Sobolev-type inequalities for a Coulomb-plus-cubic potential in four dimensions

(a) A particle in four dimensions has H = −∇² + V with V = 2r³ − 1/r (ħ²/2m = 1). E₀ is its lowest energy with angular momentum ℓ = 1. Bound E₀ from below by integrals over the classically allowed region.
(b) As in (a), with V = 2r³ − 10/r.
(c) As in (a), with V = 2r³ − 16/r.

Bounds are rounded outwards (lower ones down, upper ones up), and integrals are rounded up. Gaps and percentages come from the rounded numbers as printed.

(a) Writing ψ = rYf(r), with Y a spherical harmonic, makes f a radial function in 6 dimensions, with ∇²f = f″ + 5f′/r and weight r⁵.

On the line, a well −v binds with energy at most κ², where κ^(2p − 1) = Cₚ∫vᵖ, C₁ = 1/2, C₂ = 3/16 and C₃ = 5/36 (Keller's sharp form of Sobolev's inequality). In the variable ln r, H ≥ μ says that the well r²(μ − V) binds with κ ≤ 2. V increases, so for μ = V(R) it is enough that Cₚ∫r^(2p − 1)(μ − V)ᵖ dr over (0, R) is at most 2^(2p − 1).

With r = Rs, μ − V = a(1 − s³) + b(1/s − 1), where a = 2R³ and b = 1/R. Let Iₚ = ∫r^(2p − 1)(μ − V)ᵖ over (0, R).

I₁ = R²(3a/10 + b/2) = 3R⁵/5 + R/2. At R = 1.4, with each term rounded up, that is at most 3.227 + 0.7 = 3.927, within the allowed 4, so E₀ ≥ 2·1.4³ − 1/1.4 = 4177/875 > 4.77.

I₂ = R⁴(9a²/140 + 5ab/42 + b²/12) = 9R¹⁰/35 + 5R⁶/21 + R²/12. At R = 1.64, with each term rounded up, that is at most 36.2 + 4.64 + 0.23 = 41.07, within the allowed 128/3, so E₀ ≥ 2·1.64³ − 1/1.64 > 8.21.

I₃ = R⁶(a³/60 + 13a²b/330 + 4ab²/105 + b³/60) = 2R¹⁵/15 + 26R¹¹/165 + 8R⁷/105 + R³/60. At R = 1.62, with each term rounded up, that is at most 185.3 + 31.8 + 2.3 + 0.1 = 219.5, within the allowed 1152/5, so E₀ ≥ 2·1.62³ − 1/1.62 > 7.88.

Upper bound. The mean energy of any trial state is at least E₀. The state f = e^(−a²r²/2) has ⟨rⁿ⁺²⟩/⟨rⁿ⟩ = (n + 6)/(2a²) and ⟨r⟩ = 15√π/(16a), and kinetic energy 3a². So ⟨H⟩ = 3a² + 105√π/(16a³) − 3√π·a/8, which has a minimum near a = 1.44, and a = 23/16 gives E₀ ≤ 1587/256 + 26880√π/12167 − 69√π/128 < 9.16.

So 8.21 ≤ E₀ ≤ 9.16, a gap of 15% of the kinetic energy (6.25). Numerically (uncertified) E₀ ≈ 9.148. On the same scale the lower bounds 4.77, 8.21 and 7.88 miss it by 70%, 15% and 20%, and the upper by 0.19%.

(b) With r = Rs, μ − V = a(1 − s³) + b(1/s − 1), where a = 2R³ and b = 10/R.

I₁ = R²(3a/10 + b/2) = 3R⁵/5 + 5R. At R = 0.75, with each term rounded up, that is at most 0.143 + 3.75 = 3.893, within the allowed 4, so E₀ ≥ 2·0.75³ − 10/0.75 = −1199/96 > −12.49.

I₂ = R⁴(9a²/140 + 5ab/42 + b²/12) = 9R¹⁰/35 + 50R⁶/21 + 25R²/3. At R = 1.4, with each term rounded up, that is at most 7.44 + 17.93 + 16.34 = 41.71, within the allowed 128/3, so E₀ ≥ 2·1.4³ − 10/1.4 = −1448/875 > −1.66.

I₃ = R⁶(a³/60 + 13a²b/330 + 4ab²/105 + b³/60) = 2R¹⁵/15 + 52R¹¹/33 + 160R⁷/21 + 50R³/3. At R = 1.41, with each term rounded up, that is at most 23.1 + 69.1 + 84.5 + 46.8 = 223.5, within the allowed 1152/5, so E₀ ≥ 2·1.41³ − 10/1.41 > −1.49.

Upper bound. The state f = e^(−a²r²/2) has ⟨rⁿ⁺²⟩/⟨rⁿ⟩ = (n + 6)/(2a²) and ⟨r⟩ = 15√π/(16a), and kinetic energy 3a². So ⟨H⟩ = 3a² + 105√π/(16a³) − 15√π·a/4, which has a minimum near a = 1.74, and a = 5/3 gives E₀ ≤ 25/3 + 567√π/400 − 25√π/4 < −0.23.

So −1.49 ≤ E₀ ≤ −0.23, a gap of 13% of the kinetic energy (9.40). Numerically (uncertified) E₀ ≈ −0.459. On the same scale the lower bounds −12.49, −1.66 and −1.49 miss it by 128%, 13% and 11%, and the upper by 2.4%.

(c) With r = Rs, μ − V = a(1 − s³) + b(1/s − 1), where a = 2R³ and b = 16/R.

I₁ = R²(3a/10 + b/2) = 3R⁵/5 + 8R. At R = 0.49, with each term rounded up, that is at most 0.017 + 3.92 = 3.937, within the allowed 4, so E₀ ≥ 2·0.49³ − 16/0.49 > −32.42.

I₂ = R⁴(9a²/140 + 5ab/42 + b²/12) = 9R¹⁰/35 + 80R⁶/21 + 64R²/3. At R = 1.19, with each term rounded up, that is at most 1.47 + 10.82 + 30.22 = 42.51, within the allowed 128/3, so E₀ ≥ 2·1.19³ − 16/1.19 > −10.08.

I₃ = R⁶(a³/60 + 13a²b/330 + 4ab²/105 + b³/60) = 2R¹⁵/15 + 416R¹¹/165 + 2048R⁷/105 + 1024R³/15. At R = 1.22, with each term rounded up, that is at most 2.7 + 22.5 + 78.5 + 124 = 227.7, within the allowed 1152/5, so E₀ ≥ 2·1.22³ − 16/1.22 > −9.49.

Upper bound. The state f = e^(−ar) has ⟨rⁿ⁺¹⟩/⟨rⁿ⟩ = (n + 6)/(2a), and kinetic energy a². So ⟨H⟩ = a² + 84/a³ − 32a/5, which has a minimum near a = 3.80, and a = 4 gives E₀ ≤ 16 + 21/16 − 128/5 = −663/80 < −8.28.

So −9.49 ≤ E₀ ≤ −8.28, a gap of 8.7% of the kinetic energy (13.9). Numerically (uncertified) E₀ ≈ −8.505. On the same scale the lower bounds −32.42, −10.08 and −9.49 miss it by 172%, 11% and 7.1%, and the upper by 1.6%.